Size consistency of a 2-RDM bound: one C–C π bond and two unpaired electrons of triplet acrolein with its H5–C1–C2–C3 dihedral at 115°, far from 2 electrons in 3 orbitals of the penta-2,4-dieniminium ion with its C4–C5–N–H13 dihedral at 50°

A. Triplet acrolein (C₃H₄O, SMILES C=CC=O, with its heavy atoms numbered from the left), turned about its C1–C2 bond so that the dihedral H5–C1–C2–C3 is 115° (from 171°). Bond lengths in Å: C2–C3 1.40. We keep 4 electrons in 4 atom-centred combinations of ROHF/6-31G orbitals of the triplet, and freeze the other 26. They are 1 = p(C1), 2 = p(C2), 3 = p(C3), 4 = p(O).

B. The penta-2,4-dieniminium ion (C₅H₈N⁺, SMILES C=C/C=C/C=[NH2+], with its heavy atoms numbered from the left), turned about its C5–N bond so that the dihedral C4–C5–N–H13 is 50° (from 0°). Bond lengths in Å: C4–C5 1.40; C5–N 1.30. We keep 2 electrons in 3 localized RHF/6-31G orbitals, and freeze the other 42. Filled in the mean field: 5 = σ(C5–N). Empty: 6 = π*(C4–C5–N), 7 = σ*(C5–N).

H = Σ h_pq E_pq + ½ Σ (pq|rs)(E_pq E_rs − δ_qr E_ps), where E_pq = a_p†a_q + b_p†b_q, and a and b annihilate up and down electrons. Our bounds are for this finite model, defined by these rounded integrals, with h_pq = h_qp, (pq|rs) = (qp|rs) = (rs|pq) and all others zero. All energies are in millihartree.
h11 = −1057, h22 = −1246, h33 = −1221, h44 = −1330, h55 = −2036, h66 = −912, h77 = −687, h12 = −59, h14 = −12, h23 = −136, h24 = 1, h34 = 21, h57 = 49, h67 = −1
(11|11) = 538, (11|22) = 309, (11|33) = 213, (11|44) = 155, (22|22) = 592, (22|33) = 323, (22|44) = 236, (33|33) = 600, (33|44) = 368, (44|44) = 750, (55|55) = 809, (55|66) = 482, (55|77) = 726, (66|66) = 500, (66|77) = 498, (77|77) = 708
(12|12) = 1, (13|13) = 2, (23|23) = 6, (24|24) = 3, (34|34) = 3, (56|56) = 23, (57|57) = 168, (67|67) = 36
(11|12) = −3, (11|13) = 6, (11|14) = 3, (11|23) = −1, (22|12) = −2, (22|13) = 2, (22|23) = −7, (22|24) = −1, (33|12) = −1, (33|13) = 3, (33|14) = −1, (33|23) = −11, (44|12) = 3, (44|13) = −4, (44|14) = 3, (44|23) = −23, (44|34) = 2, (55|57) = −49, (55|67) = −2, (66|56) = −1, (66|57) = 61, (66|67) = −2, (77|57) = −28, (77|67) = −1
(24|34) = −1, (56|57) = −1, (56|67) = 19, (57|67) = 1

A and B are so far apart that they don't interact, but we treat them as one system, with one electron removed, so N = 5. Does the error of a lower bound add over the two, and how cheaply can we bound the energy E of the lowest doublet to within 0.05, using no density matrix that covers a whole molecule? The variational 2-RDM (two-electron reduced density matrix) lower bound, or bootstrap, is a semidefinite program. Its unknowns are the one- and two-body moments (expectation values), and it minimizes ⟨H⟩ under conditions that the true state meets. The moments that it finds, the minimizer, need not be those of any state. They can be taken real, and averaged over spin rotations, the changes of orbitals' signs that leave H unchanged and a common phase of A's orbitals. For an open shell, averaging over rotations makes the program smaller but the bound weaker. We start with the sum rules ⟨N⟩ = 5, ⟨E_pq N⟩ = 5⟨E_pq⟩ and ⟨S²⟩ = ¾, and with ⟨O†O⟩ ≥ 0 for every O that removes two electrons (the P condition), adds two (Q) or moves one (G). At each step we try further conditions, going on to larger ones, up to a limit, if none gains much. We shortlist them by their results, and from that list keep the cheapest that meets the target, or else the cheapest that gains at least nine tenths as much as the best.

For orbital 1, say, α1 = a1†a1, β1 = b1†b1, α1′ = 1 − α1, n1 = E11, m1 = 2 − n1, q1 = n1 − 1, S1 is its spin, and z1, s1 and d1 project on zero, single and double occupation. A configuration lists the number of electrons in each orbital. The upper bound comes from a trial state, here the lowest doublet eigenvector, at −6433.451. Its main configurations, with their weights rounded down, are 0111200 37.1%, 1101200 22.0%, 0201200 20.5%, 1011200 14.7%, 0021200 4.0%, 2001200 0.43%. Numbers are computed in floating point unless they are called proved. Proved bounds are rounded outwards. Unproved energies and gains can be off by 1 in their last digit, as we round them so that they add up. Working uses the printed numbers, an expectation value given without working uses the unrounded moments, and a 0 may be a small number rounded.

The best way to share the electrons is A with 3 electrons and spin ½, at −3159.406, and B with 2 electrons and spin 0, at −3274.045. On each alone, P, Q and G leave gaps of 0.431 and 0.000, which add up to 0.431. H has no terms that link A and B, so equally good minimizers can differ in the moments that do, and a difference or violation there may cost no energy.

Step 1. P, Q and G give −6434.083, which leaves a gap of 0.632. We show a few of the moments, rounded, in units of 10⁻⁴. We mostly pick ones that differ a lot from the trial state's, or that a test below depends on.
moment | meaning | trial state | minimizer
s2 | p(C2) of A singly occupied | 5986 | 6087
n1m5 | electrons in p(C1) of A times holes in σ(C5–N) of B | 32 | 69
q3m5 | excess electrons in p(C3) of A times holes in σ(C5–N) of B | −33 | −36
q3n7 | excess electrons in p(C3) of A times electrons in σ*(C5–N) of B | −32 | −19
S1·S4 | spin correlation of p(C1) of A and p(O) of A | 30 | −139
S2·S4 | spin correlation of p(C2) of A and p(O) of A | 11 | 190
E14 | an electron from p(O) of A to p(C1) of A | 419 | 525
Against the trial state, the minimizer changes the terms of H that move no electrons by −1.50. Among the others, it saves most on moving an electron from p(O) of A to p(C1) of A (−0.30), then an electron from p(C3) of A to p(O) of A (−0.13).

From the trial state to the minimizer, A's mean number of electrons goes 3.0000 → 2.9999, its variance 0.0000 → 0.0003 and its squared spin 0.7500 → 0.7491. A's energy changes by −0.697, and B's by +0.065.

At each step we separately build a bound on each molecule's own energy, and may reserve a numbered test for one of them, even if other kinds of test promise more. To find the other numbered tests, we scan thousands of simple inequalities at the minimizer, and pick a few that it breaks, favouring short ones with a large estimated gain.

Erdahl's T2 condition is ⟨O†O + OO†⟩ ≥ 0 for any sum O of products of a creator followed by two annihilators. The three-body terms cancel.
(1) This tests the spins and occupations of p(C3) of A, σ(C5–N) of B and σ*(C5–N) of B with the T2 operators u = b3†a5b7 and v = b3†b5a7, writing (u,v) for ⟨u†v + vu†⟩.
(u,u) = ⟨β3′α5β7 + β3α5′β7′⟩ = ⟨¼ m5 + ¼ n7 + ¼ q3m5 − ¼ q3n7 − ¼ m5n7 + ⅓ S3·S5 − ⅓ S3·S7 − ⅓ S5·S7⟩ = ¼(85) + ¼(82) + ¼(−36) − ¼(−19) − ¼(165) + ⅓(0) − ⅓(0) − ⅓(0) = −3.75, which is already impossible
(v,v) = ⟨β3′β5α7 + β3β5′α7′⟩ = ⟨¼ m5 + ¼ n7 + ¼ q3m5 − ¼ q3n7 − ¼ m5n7 − ⅓ S3·S5 + ⅓ S3·S7 − ⅓ S5·S7⟩ = ¼(85) + ¼(82) + ¼(−36) − ¼(−19) − ¼(165) − ⅓(0) + ⅓(0) − ⅓(0) = −3.75, which is already impossible
(u,v) = ⟨−a5†b7†b5a7⟩ = ⟨⅔ S5·S7⟩ = ⅔(0) = 0
For O = u + v, (O,O) = −3.75 + (−3.75) + 2(0) = −7.5, which is impossible. The trial state gives 0.7.

(2) An odd number of electrons in p(C1) of A, σ(C5–N) of B, π*(C4–C5–N) of B and σ*(C5–N) of B leaves a net spin. With Y = n1 − m5 + n6 + n7 − 1 and T = S1 − S5 − S6 + S7, Y + 2Tz is odd, so its square is at least 1, and averaging over rotations gives 3Y² + 4T² ≥ 3.
⟨Y²⟩ = ⟨1 − n1 + 3 m5 − n6 − n7 + 2 d1 + 2 z5 + 2 d6 + 2 d7 − 2 n1m5 + 2 n1n6 + 2 n1n7 − 2 m5n6 − 2 m5n7 + 2 n6n7⟩ = 10000 − 3841 + 3(85) − 4 − 82 + 2(44) + 2(43) + 2(1) + 2(41) − 2(69) + 2(0) + 2(48) − 2(6) − 2(165) + 2(1) = 6204
⟨T²⟩ = ⟨¾ s1 + ¾ s5 + ¾ s6 + ¾ s7 − 2 S1·S5 − 2 S1·S6 + 2 S1·S7 + 2 S5·S6 − 2 S5·S7 − 2 S6·S7⟩ = ¾(3752) + ¾(0) + ¾(1) + ¾(0) − 2(0) − 2(0) + 2(0) + 2(0) − 2(0) − 2(0) ≈ 2815
⟨3Y² + 4T² − 3⟩ = 3(6204) + 4(2815) − 30000 = −128, which is impossible. The trial state gives 0.3.

(3) Let F be the part of H on molecule A.
Diagonalizing it for each number of electrons and spin that can occur there, and rounding down to eighths, shows that F is at least: (0, 0) 0, (1, ½) −1379.625, (2, 0) −2452.25, (2, 1) −2454.375, (3, ½) −3159.5, (3, 3/2) −3075.75, (4, 0) −3492.25, (4, 1) −3489.5, (4, 2) −3265, (5, ½) −3386.375, (5, 3/2) −3216.75, (6, 0) −3051.125, (6, 1) −2827.625, (7, ½) −2177.75, (8, 0) −842.
With X = n1 + n2 + n3 + n4 − 3, it follows that F ≥ L = −3159.5 − 705 X. This is a subsystem constraint.
As plain numbers, the minimizer has ⟨F⟩ = −3160.1 and ⟨X⟩ = −0.0001, so ⟨F − L⟩ = −3160.1 + 3159.5 + 705(−0.0001) ≈ −0.67, which is impossible. The trial state gives 0.09.

T1 is like T2, but for products of three annihilators. T2′ extends T2 by letting each of its two squares add its own single annihilators, on any of the same orbitals, to O. Braces limit O to some orbitals. Three sets in braces give the orbitals for each of O's three factors. Doublet or quartet limits O to that spin. We can ask that a few orbitals have a positive reduced density matrix, with only the electron numbers and spins that the other orbitals can complete. Its higher moments are new unknowns, shared with any other condition on those orbitals. The Brillouin conditions are ⟨[H, E_pq]⟩ = 0, which holds in any eigenstate.
A condition's cost is its number of Lagrange multipliers: one for an equation or inequality, and r(r + 1)/2 for each spin block with r rows, which makes 3724 for P, Q and G. Its least eigenvalue is that of its matrix at the current minimizer, in the moments' units, with a row for each distinct product of operators. Its gain is the rise in the bound when we add it and solve again. A density matrix has a row for each allowed state. Higher moments are chosen to make the least eigenvalue as large as possible, even where kept conditions share them.
We usually include T1 or T2 on one whole molecule, drawn at random. To search for good orbitals for another condition, we estimate the gains of many choices, solve with up to three of the most promising, and list the best. Other candidates may just take the orbitals of a numbered test. In all we solve with 19 conditions, and list 10.
condition | cost | least eigenvalue | gain
(3) alone | 1 | – | 0.537
(2) alone | 1 | – | 0.061
Brillouin conditions | 21 | – | 0.000
T1 on {5,6,7} | 37 | −0.02 | 0.000
density matrix of {2,3,4} | 104 | −2.2 | 0.398
(1) for every choice of orbitals | 105 | – | 0.087
quartet T2 on {1,2,3,4} | 300 | −128 | 0.189
T2 on {1,3,4} | 423 | −106 | 0.105
T1 on {1,2,3,4,5} | 875 | −118 | 0.511
T2′ on {1,2,3,4}†{3,4}{1,3,4} | 898 | −110 | 0.423
Nothing comes from the Brillouin conditions, since P, Q and G are the same in any orbitals, so that no rotation of the minimizer can lower its energy. We keep (3) alone, and the gap falls to 0.095.

Step 2. The unit is now 10⁻⁶.
moment | meaning | trial state | minimizer
m5n6 | holes in σ(C5–N) of B times electrons in π*(C4–C5–N) of B | 450 | 455
m5n7 | holes in σ(C5–N) of B times electrons in σ*(C5–N) of B | 16464 | 16466
S1·S4 | spin correlation of p(C1) of A and p(O) of A | 3024 | −16003
S2·S4 | spin correlation of p(C2) of A and p(O) of A | 1123 | 19395
E14 | an electron from p(O) of A to p(C1) of A | 41877 | 51658

A's mean number of electrons goes 3.0000 → 3.0000, its variance 0.0000 → 0.0000 and its squared spin 0.7500 → 0.7500. A's energy changes by −0.0907, and B's by −0.0045.

(4) An odd number of electrons in molecule B leaves a net spin. With Y = m5 − n6 − n7 + 1 and T = S5 + S6 + S7, Y + 2Tz is odd, so 3Y² + 4T² ≥ 3.
⟨Y²⟩ = ⟨1 + 3 m5 − n6 − n7 + 2 z5 + 2 d6 + 2 d7 − 2 m5n6 − 2 m5n7 + 2 n6n7⟩ = 1000000 + 3(8458) − 229 − 8234 + 2(4228) + 2(114) + 2(4116) − 2(455) − 2(16466) + 2(3) = 999991
⟨T²⟩ = ⟨¾ s5 + ¾ s6 + ¾ s7 + 2 S5·S6 + 2 S5·S7 + 2 S6·S7⟩ = ¾(2) + ¾(0) + ¾(3) + 2(0) + 2(−2) + 2(0) = −0.25
⟨3Y² + 4T² − 3⟩ = 3(999991) + 4(−0.25) − 3000000 = −28, which is impossible. The trial state gives 0.

(5) X = n6 + n7 − m5, the electrons in molecule B less 2, takes integer values, so X² ≥ X.
⟨X⟩ = ⟨n6 + n7 − m5⟩ = 5
⟨X²⟩ = ⟨m5 + n6 + n7 + 2 z5 + 2 d6 + 2 d7 − 2 m5n6 − 2 m5n7 + 2 n6n7⟩ = 0
⟨½X(X − 1)⟩ = ½(0) − ½(5) = −2.5, which is impossible. The trial state gives 0.

We solve with 36 conditions, and list 12. From a long list like this one we also drop some at random, but never the best of all.
condition | cost | least eigenvalue | gain
(4) alone | 1 | – | 0.000
(5) alone | 1 | – | 0.001
(4) for every choice of orbitals | 35 | – | 0.000
T1 on {5,6,7} | 37 | −1.9 | 0.001
T2 on {5,6,7} | 423 | −0.76 | 0.001
T2 on {1,2,3,5}†{4}{1,2,4,5} | 484 | −3962 | 0.000
T1 on {1,2,3,5,6} | 875 | −3077 | 0.000
T1 on {1,2,3,4,5} | 875 | −5995 | 0.004
T2′ on {1,2,3,4}†{1,3,4}{1,3,4} | 1068 | −7428 | 0.001
all of T1 | 6958 | −5995 | 0.005
quartet T2 | 10878 | −8168 | 0.001
all of T2 | 69874 | −11388 | 0.095
The last addition has cut the gain of T1 on {1,2,3,4,5} from 0.511 to 0.004. We keep all of T2, and the gap falls to 0.000.

In place of our additions, the density matrices of {1,2,3,4} and {5,6,7} would treat each molecule exactly, cost 951 and leave 0.000. Since H conserves A's number of electrons, we could also fix it with further sum rules, and take the least of the bounds for all possible numbers. For those nearest the trial state's, P, Q and G alone then give −5702.978 for 2, −6433.882 for 3 and −5531.713 for 4.

Our two additions cost 69875, and meet the target. Leaving out each addition in turn would lose 0.000 and 0.095. So (3), the costliest that the target can spare, could now be dropped, which would save 1 and leave a gap of 0.000. For comparison, P, Q and G would leave 0.095 with all of T1 at a cost of 6958, or 0.000 with all of T2′ at a cost of 74781.

For the member of the multiplet with Sz = S, which S₊ annihilates, instead of the average over rotations, P, Q and G alone would cost 10675 and leave an energy gap of 0.020.

For the conditions that we kept, the Lagrange multipliers write H as a constant plus terms with nonnegative expectation values (a sum-of-squares certificate, too long to print). Rounding them and the trial state, checking in exact arithmetic and rounding the result outwards proves −6433.452 ≤ E ≤ −6433.451.